Frustrated array of π junctions at offset charge 1/2 on the stacked kagome lattice: moment bootstrap

On the infinite stacked kagome lattice (kagome layers directly above one another), each site has a phase θ and an integer charge n = −i∂/∂θ. A site has 4 in-plane bonds and 2 interlayer bonds. With ν = n − 1/2 and θ_ij = θ_i − θ_j,
H = ½ Σ ν_i² + 0.2 Σ_in-plane cos θ_ij + 0.05 Σ_interlayer cos θ_ij.
Bound the ground-state energy per site, e.

Bounds and proved ranges are rounded outwards (lower ends down, upper ends up). Gaps come from the rounded bounds.

A first lower bound is an uncertainty relation. Let C + iS = −0.2 Σ_in-plane exp i(θ − θ_j) − 0.05 Σ_interlayer exp i(θ − θ_j) around a site, so that C² + S² ≤ 0.81. For A = ν − i(0.6)S, A†A ≥ 0 reads ν² ≥ 0.6C − 0.36S². A site's energy is at least ½ν² − ½C ≥ 0.18C² − 0.2C − 0.1458, so e ≥ −0.202. Using instead ν² ≥ 1/4 and C ≤ 0.9 gives −0.325.

Trial states give the upper bounds 0.0457 from a mean-field product with ⟨n⟩ = 0.50 and |⟨exp iθ⟩| = 0.62; 0.0413 from a product of clusters of 3 sites.

The bootstrap works with the moments of a large periodic lattice's ground state, which stays a ground state when averaged over the space group, complex conjugation, the global phase and (θ, ν) → (−θ, −ν). Let 1 be a neighbour of site 0 across an in-plane bond and 2 be a neighbour across an interlayer bond, with a prime for another such neighbour, and average over the choices. Products are Weyl-ordered. Then
e = ½⟨ν²⟩ + 0.4⟨cos(θ₀ − θ₁)⟩ + 0.05⟨cos(θ₀ − θ₂)⟩.
Minimizing this under constraints that the ground state obeys gives a lower bound. For any operators O, the matrix ⟨O†O′⟩ is positive (positivity), and ⟨[H, O]⟩ = 0 (stationarity). As no O can lower the energy, the matrix G(O, O′) = ½⟨O†[H, O′] + O′†[H, O]⟩ is positive too (stability). For example,
⟨[H, ν₀ exp i(θ₀ − θ₁)]⟩ = 0.1 + 0.3⟨cos(θ₁ − θ₁′)⟩ + 0.05⟨cos(θ₁ − θ₂)⟩ − ⟨ν₀ν₁ cos(θ₀ − θ₁)⟩ + ⟨ν₀² cos(θ₀ − θ₁)⟩ − 0.1⟨cos(2θ₀ − 2θ₁)⟩ − 0.3⟨cos(2θ₀ − θ₁ − θ₁′)⟩ − 0.05⟨cos(2θ₀ − θ₁ − θ₂)⟩ = 0
⟨[H, ν₀ exp i(θ₀ − θ₂)]⟩ = 0.025 + 0.4⟨cos(θ₁ − θ₂)⟩ + 0.025⟨cos(θ₂ − θ₂′)⟩ − ⟨ν₀ν₂ cos(θ₀ − θ₂)⟩ + ⟨ν₀² cos(θ₀ − θ₂)⟩ − 0.025⟨cos(2θ₀ − 2θ₂)⟩ − 0.4⟨cos(2θ₀ − θ₁ − θ₂)⟩ − 0.025⟨cos(2θ₀ − θ₂ − θ₂′)⟩ = 0
G(ν, ν) = −0.4⟨cos(θ₀ − θ₁)⟩ − 0.05⟨cos(θ₀ − θ₂)⟩
G(exp(iθ), exp(iθ)) = 1/2
G(ν exp(iθ), ν exp(iθ)) = 1/8 + (3/2)⟨ν²⟩ − 0.4⟨cos(θ₀ − θ₁)⟩ − 0.05⟨cos(θ₀ − θ₂)⟩
G(exp(iθ), ν exp(iθ)) = 1/4 + ⟨ν²⟩

The first rung is positivity for the operators 1, ν₀, and ν_j and exp ±iθ_0j for the 6 neighbours j of site 0. Later rungs add stationarity and stability, which grow with the moments in use, and these groups of operators (not counting any that the first rung has):
phases (25 operators): exp iθ within two steps
two-step (66 operators): exp iθ_ik for two-step paths ijk that contain site 0
doubles (12 operators): exp 2iθ_ij on bonds at site 0
kicks (38 operators): exp iθ_i times 1, ν_i, ν_j or exp iθ_ij on the same bonds
currents (24 operators): ν_i exp ±iθ_ij there
integers: ⟨O†N(N − 1)O′⟩ is positive for phase factors O, as N = n₀ or n₀ + n_j is a whole number
Each dual certificate is checked in interval arithmetic. Its residual is controlled by a priori bounds from ⟨ν²⟩ ≤ 1.2, which holds because e is at most the energy of n = 0.

Each row keeps the earlier constraints. Where there was a choice, the first column shows the gap that each candidate would leave, and the best was taken. Gaps to 0.0413 are relative to the best trial state's gain over the state n = 0, which is 1/8 − 0.0413 = 0.0837.
gap if added | added | moments | largest matrix | e ≥ | gap | seconds (other candidates excluded)
– | first rung | 20 | 20 | −0.0883 | 155% | 0.01
phases 155%, two-step 127%, doubles 150%, kicks 110%, currents 110%, integers 114%, stationarity 155%, stability 155% | kicks | 66 | 38 | −0.0507 | 110% | 0.03
phases 109%, two-step 110%, doubles 110%, currents 110%, integers 62%, stationarity 108%, stability 110% | integers | 152 | 38 | −0.0109 | 62% | 0.06
phases 56%, two-step 61%, doubles 62%, currents 57%, stationarity 58%, stability 62% | phases | 195 | 56 | −0.0059 | 56% | 0.07
two-step 56%, doubles 56%, currents 49%, stationarity 51%, stability 56% | currents | 200 | 56 | −0.0001 | 49% | 0.1
two-step 44%, doubles 49%, stationarity 47%, stability 49% | two-step | 758 | 110 | 0.0042 | 44% | 0.8
doubles 43%, stationarity 43%, stability 42% | stability | 1243 | 110 | 0.0061 | 42% | 4
doubles 41%, stationarity 39% | stationarity | 1243 | 110 | 0.0083 | 39% | 4
– | doubles | 1337 | 122 | 0.0090 | 39% | 5
The last rung has 96 stationarity equations. Its gap is 98% without integers, 50% without currents, 46% without two-step, 42% without stability, 41% without stationarity and still 39% without any one of doubles, kicks or phases.

Some optimal moments of the first and last rungs follow. They are uncertified, and quantities at an optimum use their unrounded values. Extremizing a moment on the last rung, with the energy held below the best trial state's, proves a range for it. A dash marks a first-rung moment that isn't in e, or a range that wasn't calculated.
moment | first rung | last rung | proved range
⟨ν²⟩ | 0.09 | 0.27 | 0.25 to 0.37
⟨cos(θ₀ − θ₁)⟩ | −0.28 | −0.27 | −0.29 to −0.16
⟨cos(θ₀ − θ₂)⟩ | −0.41 | −0.41 | −0.54 to 0.30
⟨ν₀ν₁⟩ | – | −0.046 | –
⟨cos(2θ₀ − 2θ₁)⟩ | – | −0.053 | –
At the last optimum, G(exp(iθ), ν exp(iθ))² ≤ G(exp(iθ), exp(iθ)) G(ν exp(iθ), ν exp(iθ)) reads 0.523² ≤ 0.500 × 0.661. In all, 0.0090 ≤ e ≤ 0.0413.

With kicks, integers, phases, currents and two-step added, at other Josephson couplings:
factor | e ≥ | trial state's e | ⟨ν²⟩
1/4 | 0.0978 | 0.1077 | 0.249 to 0.285
1/2 | 0.068 | 0.088 | 0.249 to 0.327
2 | −0.139 | −0.073 | 0.24 to 0.59
4 | −0.457 | −0.371 | 0.26 to 0.86